Two-sided bounds on the π ionization energies of 2-cyclopentenone

2-Cyclopentenone, C₅H₆O, has the SMILES O=C1C=CCC1, whose order numbers its heavy atoms. Its heavy atoms are held planar, with these (x, y, z) in Å and their images under x → −x: O1 (0, −2.54, −0.08), C2 (0, −1.33, 0.04), C3 (0, −0.56, 1.31), C4 (0, 0.76, 1.05), C5 (0, 1.08, −0.43), C6 (0, −0.31, −1.11), H on C5 (0.88, 1.68, −0.70), H on C6 (−0.88, −0.48, −1.74). The other hydrogens lie on the outer bisectors, with C–H = 1.09 Å. π means odd in x. Ĥ is the Coulomb Hamiltonian of 8 π electrons (36 more are frozen) in 8 orbitals: π₁² π₂² π₃² π₄² of Hartree–Fock (RHF) in cc-pVDZ, and the 4 virtual π combinations closest to the STO-3G space. Its rounded integrals define a finite-basis problem, not the continuum one. Energies are in eV, with totals counted from E(RHF) = −267.704 Eh. The Fock levels are π₁ −17.56 (35% on H), π₂ −14.79 (32% on H), π₃ −13.50 (32% on O1), π₄ −10.26 (42% on C3), π₅ 5.06 (36% on C4), π₆ 9.35 (34% on C3), π₇ 15.30 (49% on H) and π₈ 19.82 (45% on H). Percentages are uncertified weights of orbitals on atoms (all H together) and, below, of vectors in excitations i → a of the RHF determinant (only the largest are listed).

ψ is the lowest of 1764 ¹A′ states (in Cs). Bound the vertical ionization energies I₁ ≤ I₂ ≤ …, counted within each symmetry, to ²A″ states of C₅H₆O⁺ in the same orbitals, with trial spaces of up to n + 1 holes and n particles (1h, 2h1p, …) and sharp floors under higher levels. Bounds are rounded outwards. Widths are taken from the printed bounds; other table entries, intermediate steps and diagnostics use unrounded values.

As exceptions, the intervals for I + ε and comparisons between bounds come from the printed numbers. In the tables, the Ritz value θ₁ is an upper bound, and so is rounded up.

A converged Temple bound fixes ψ's energy at −1.8165. Counted from there, Ritz values θ_j are upper bounds on I_j. Let W be the Gram matrix of their residuals, with W₁₁ = σ₁². Let β_m be level m + 1, rounded down after an untimed diagonalization and proved by a Cholesky factorization, so that I_(m+1) ≥ β_m. If θ_m < β_m, the eigenvalues of the m×m matrix θ_j δ_jk − W_jk/√((β_m − θ_j)(β_m − θ_k)) are lower bounds on I₁ to I_m (Lehmann; Temple for m = 1).

²A″ has 2352 states, beginning with 91% π₄ hole, 77% π₃ hole, 80% π₂ hole and 43% π₁ hole, and β₁ = 12.93, β₂ = 14.32 and β₃ = 16.88. The bare π₄ hole has θ = 10.257 + 1.817, and 21% of its variance is from 2h1p terms; its largest part is 10% π₁ π₂ π₄ → π₇ π₈. At 3h2p, θ₁ = 10.310, θ₂ = 13.057, W₁₁ = 3.329, W₂₂ = 5.875 and |W₁₂| = 0.8515. Temple gives I₁ ≥ 10.310 − 3.329/(12.93 − 10.310) ≈ 9.03. For m = 2 the diagonal is 10.310 − 3.329/4.010 = 9.48 and 13.057 − 5.875/1.263 = 8.41, and the coupling 0.8515/√(4.010×1.263) = 0.378, so I₁ ≥ 8.28 and I₂ ≥ 9.59.
space | size | ms | θ₁ | σ₁ | I₁ ≥ (m = 1) | I₁ ≥ (m = 2) | I₁ ≥ (m = 3) | I₂ without β₁ | I₃ without β₂
1h | 4 | 10 | 12.08 | 6.85 | −42.70 | – | −160 | [−15.61, 15.33] | [2.35, 16.61]
2h1p | 68 | 10 | 11.45 | 6.17 | −14.14 | −97.67 | −25.97 | [2.17, 14.03] | [4.79, 15.91]
3h2p | 412 | 19 | 10.32 | 1.82 | 9.03 | 8.28 | 9.78 | [11.37, 13.06] | [12.41, 14.45]
4h3p | 1176 | 160 | 10.28 | 1.28 | 9.65 | 9.86 | 10.02 | [12.50, 12.96] | [13.34, 14.39]
5h4p | 1940 | 780 | 10.2507 | 0.191 | 10.2369 | 10.2416 | 10.2451 | [12.910, 12.933] | [14.295, 14.330]
6h5p | 2284 | 1200 | 10.2504 | 0.105 | 10.2462 | 10.2476 | 10.2486 | [12.9286, 12.9318] | [14.316, 14.329]
At 5h4p, m = 3 is 2.5 times as tight as Temple.

The best bounds, including those from β, compare with Koopmans' theorem (ε is the Fock level, as rounded) as follows, for the distinct tabulated levels enclosed to within 2 eV:
state | largest part | I | width/I | Koopmans' −ε | I + ε
1 ²A″ | 91% π₄ hole | [10.2486, 10.2504] | 0.018% | 10.26 | [−0.0114, −0.0096]
2 ²A″ | 77% π₃ hole | [12.93, 12.9318] | 0.014% | 13.50 | [−0.5700, −0.5682]
3 ²A″ | 80% π₂ hole | [14.32, 14.329] | 0.063% | 14.79 | [−0.470, −0.461]